Eight pairs in 16 levels of a Dirac cone, with a repulsion that is offset near the Fermi level

A grain has 16 twofold levels at ε₁, …, ε₁₆ = 0, 0.5, 1.1, 1.7, 2.4, 3.2, 4.1, 5.6, 9.4, 10.9, 11.8, 12.6, 13.3, 13.9, 14.5, 15. With b_i† creating a pair in level i and n_i = b_i†b_i = 0 or 1, H = Σ 2ε_i n_i − Σ G_ij b_i†b_j, where G_ij = 0 if both i and j lie in 6…11, and −1.6 otherwise. Bound the lowest energy E of 16 electrons that are all paired (12,870 states).

Bounds are rounded outwards (lower ones down, upper ones up). Gaps come from the printed numbers.

The best single filling of eight levels gives E ≤ 37.2 + 8 = 45.2. Second-order perturbation theory lowers that by 1.6²/12.4 + 1.6²/13.8 + 1.6²/15 + 1.6²/15.4 + … (55 terms) ≈ 6.668, to 38.532, which the bounds below show to be under E. ⟨H⟩ is linear in the positive matrix P_ij = ⟨b_i†b_j⟩ of trace 8, and a single pair's energies are ≥ 0.16, 1.10, 2.10, 3.11, …, so E ≥ 8·0.16 = 1.28. Yang's cap of 8·9/16 = 9/2 on P's eigenvalues gives E ≥ (9/2)·0.16 + (7/2)·1.10 ≥ 4.57.

Projected BCS gives E ≤ 42.106 and diagonalization gives E ≤ 40.712, a gain of 4.488 on the single filling, and gaps are shares of that. Minimizing ⟨H⟩ under more and more conditions that every state obeys (⪰ 0 marks a Gram matrix) gives lower bounds:
(1) P ⪰ 0, ⟨n_i⟩ ≤ 1 and Σ⟨n_i⟩ = 8 (136 moments, 50 ms): E ≥ 16.817, gap 532%. This optimum has |P(6,7)| = 1.00, above √((1 − ⟨n₆⟩)(1 − ⟨n₇⟩)) = √((1 − 1.00)(1 − 1.00)), which (2) forbids.
(2) Holes, ⟨b_i b_j†⟩ ⪰ 0 (136 moments, 50 ms): E ≥ 40.461, gap 5.6%.
(3) Positive density matrices for all 120 sets of two levels (256 moments, 0.3 s): E ≥ 40.461, no gain to these digits.
(4) ⟨n_i n_j⟩ ⪰ 0 and Σ_j ⟨n_i n_j⟩ = 8⟨n_i⟩ (256 moments, 0.3 s): E ≥ 40.461, no gain to these digits.
(5) The 32 matrices ⟨m b_i†b_j + (1 − m) b_j b_i†⟩ ⪰ 0, with m = n_k or 1 − n_k and i, j ≠ k (256 moments, 0.5 s): E ≥ 40.461, no gain to these digits.
(6) Both halves of (5) separately, with Σ_(k≠i,j) ⟨n_k b_i†b_j⟩ = 7 P_ij for i ≠ j (1,936 moments, 4 s): E ≥ 40.567, gap 3.2%.
At (5), dropping (2) gives 40.008, (3) gives 40.461 and (4) gives 40.461.

Some of the moments at some of these optima (uncertified), beside the trial states':
optimum | (1) | (2) | (4) | (6) | projected BCS | diagonalization
⟨n₁⟩ | 1.00 | 0.98 | 0.98 | 0.98 | 0.99 | 0.98
⟨n₅⟩ | 0.47 | 0.97 | 0.97 | 0.97 | 0.99 | 0.97
⟨n₆⟩ | 1.00 | 0.96 | 0.96 | 0.96 | 0.99 | 0.97
⟨n₇⟩ | 1.00 | 0.94 | 0.94 | 0.95 | 0.99 | 0.96
⟨n₈⟩ | 1.00 | 0.90 | 0.90 | 0.92 | 0.99 | 0.94
⟨n₉⟩ | 0.24 | 0.10 | 0.10 | 0.09 | 0.01 | 0.07
⟨n₁₀⟩ | 0.16 | 0.07 | 0.07 | 0.05 | 0.01 | 0.04
⟨n₁₁⟩ | 0.13 | 0.05 | 0.05 | 0.04 | 0.01 | 0.04
⟨n₁₂⟩ | 0.00 | 0.03 | 0.03 | 0.02 | 0.01 | 0.02
⟨n₁₆⟩ | 0.00 | 0.02 | 0.02 | 0.02 | 0.01 | 0.01
P(8,1) | −0.91 | −0.02 | −0.02 | −0.01 | 0.01 | −0.01
P(8,7) | 1.00 | 0.07 | 0.07 | 0.06 | 0.01 | 0.05
P(8,9) | 0.49 | 0.19 | 0.19 | 0.16 | −0.03 | 0.13
P(8,10) | 0.40 | 0.14 | 0.14 | 0.12 | −0.03 | 0.09
P(8,16) | 0.00 | −0.08 | −0.08 | −0.07 | −0.03 | −0.06
P's top eigenvalue | 7.21 | 1.37 | 1.37 | 1.30 | 1.13 | 1.23

In all, E is 40.567 to 40.712, with the lower bound from step (6), whose own certificate isn't printed. Other sectors are bounded by separate runs of step (6) and of the trial states. A single electron added to level 9 blocks it and brings ε = 9.4, for an energy of 50.833 to 50.893, while 8 pairs have 40.567 to 40.712 and 9 have 58.788 to 58.993. The first minus the mean of the other two, an odd–even difference, is 0.980 to 1.216, so an unpaired electron in this level costs energy.